Barta bounds for the 2pσ level of NHe⁸⁺ at R = 2

An electron in ℝ³ has H = −½Δ − 7/r_A − 2/r_B in atomic units, with A and B fixed 2 apart. With ξ = (r_A+r_B)/2 and η = (r_B−r_A)/2, 2pσ is f(ξ)g(η), where f has no node and g has one node. We enclose its energy E without any integral.

Bounds are rounded outwards (lower ones down, upper ones up). Gaps come from the printed bounds.

For E = −(1/2)p², 2r_Ar_B(H−E) acts on fg as the sum of
X = −(ξ²−1)∂² − 2ξ∂ + p²(ξ²−1) − 18ξ and Y = −(1−η²)∂² + 2η∂ + p²(1−η²) − 10η.
X's lowest eigenvalue α and Y's second β grow with p and cancel at 2pσ, so α + β ≥ 0 at some p proves E ≥ −(1/2)p². Barta's inequality, applied between the nodes, keeps them within the ranges of Xf/f and Yg/g for trial functions with the right numbers of nodes. These ratios have poles unless Xf and Yg vanish at the nodes.

From below, take p = 3.93, t = (ξ−1)/(ξ+1) in [0,1), and f = (ξ+1)^(1.3) e^(−3.93ξ)h(t). Then Xf/f has the term (7.86×2.3 − 18)ξ ≥ 0.078, and the rest is −11.518 − 1.69t − [t(1−t)²h″ + (1 − 15.12t − 1.6t²)h′]/h. Put h = exp(∫v dt) with v = 0.11. That makes the rest
−11.628 − 0.039t + 0.200t² − 0.012t³,
whose turning and end values are −11.628 at t = 0, −11.630 at 0.10 and −11.479 at 1. Adding the ξ term's 0.078, α ≥ −11.56.
Put g = (η−0.87)exp(∫v dη) with v = ℓ + (η−0.87)(0.95 − 1.11η), where ℓ ≈ 3.579 has the least degree that makes Yg vanish at 0.87. Then Yg/g = 15.445 − 10η − 15.445η² − (1−η²)(9.491 + 8.325η − 2.440η² − 4.253η³ + 1.232η⁴) + 2η(2.752 + 1.916η − 1.11η²) − (−6.327 − 9.378η − 1.9η² + 2.22η³), the last bracket coming from differentiating the factor (η−0.87). That is
12.281 − 3.443η + 2.217η² + 8.138η³ − 3.672η⁴ − 4.253η⁵ + 1.232η⁶,
whose turning and end values are 11.616 at η = −1, 13.477 at −0.46, 11.620 at 0.34, 12.645 at 0.90 and 12.501 at 1. So β ≥ 11.61, α + β ≥ 0.05, and E ≥ −(1/2)(3.93)² ≥ −7.73. Here and below, coefficients are shown rounded, but each step and value uses the exact ones.

From above, take p = 3.84, and f = (ξ+1)^(1.343) e^(−3.84ξ)h(t). Then Xf/f has the term (7.68×2.343 − 18)ξ ≤ −0.00576, and the rest is −11.6572 − 1.8036t − [t(1−t)²h″ + (1 − 14.674t − 1.686t²)h′]/h. Put h = exp(∫v dt) with v = 0.11. That makes the rest
−11.7672 − 0.2016t + 0.2097t² − 0.0121t³,
whose turning and end values are −11.7672 at t = 0, −11.8171 at 0.50 and −11.7713 at 1. Adding the ξ term's −0.00576, α ≤ −11.773.
Put g = (η−0.865)exp(∫v dη) with v = ℓ + (η−0.865)(0.386 − 0.205η), where ℓ ≈ 3.4356 has the least degree that makes Yg vanish at 0.865. Then Yg/g = 14.7456 − 10η − 14.7456η² − (1−η²)(10.1840 + 3.0845η − 0.9544η² − 0.2310η³ + 0.0420η⁴) + 2η(3.1017 + 0.5633η − 0.205η²) − (−7.1716 − 7.2812η − 0.772η² + 0.41η³)
= 11.7332 + 0.4001η − 1.7086η² + 2.4955η³ − 0.9964η⁴ − 0.2310η⁵ + 0.0420η⁶,
whose turning and end values are 6.4056 at η = −1, 11.7634 at 0.18, 11.7492 at 0.50, 11.7651 at 0.82 and 11.7349 at 1. So β ≤ 11.766, α + β ≤ −0.007, and E ≤ −(1/2)(3.84)² ≤ −7.372.

At p = 3.93, α's floor −11.56 becomes −13.13 without the coefficient 0.11. At p = 3.93, β's floor 11.61 becomes 6.05 with the node 0.87 at 0.82, −1.69 with the node 0.87 at 0.92, 8.06 without the coefficient 0.95 and 7.46 without the coefficient −1.11. Without (ξ+1)^(1.3), Xf/f would fall like −10.14ξ and give no bound.

Tuning p, the nodes and the polynomials in the two exponents, of the listed degrees in t and η, gives these bounds on E. It starts from a fit to the finite-difference results below. The slack is how far the floors lie under α and β at the true p.
degrees | lower | upper | gap/(−E) | slack under α, β | time
0, 1 | −19.7 | −7.1 | 170% | 2, 6 | 70 ms
0, 2 | −9.09 | −7.29 | 24% | 2, 2 | 0.2 s
1, 3 | −7.56 | −7.37 | 2.6% | 0.0008, 0.3 | 0.1 s
1, 4 | −7.446 | −7.392 | 0.73% | 0.0008, 0.06 | 0.2 s
2, 5 | −7.428 | −7.407 | 0.28% | 7×10⁻⁵, 0.02 | 0.2 s
3, 7 | −7.4184 | −7.4105 | 0.11% | <10⁻⁶, 0.008 | 0.2 s
4, 9 | −7.4152 | −7.4137 | 0.020% | <10⁻⁶, 0.002 | 0.6 s

Finite differences, uncertified, give E ≈ −7.41439 and α = −β ≈ −11.76, with g vanishing at η ≈ 0.865.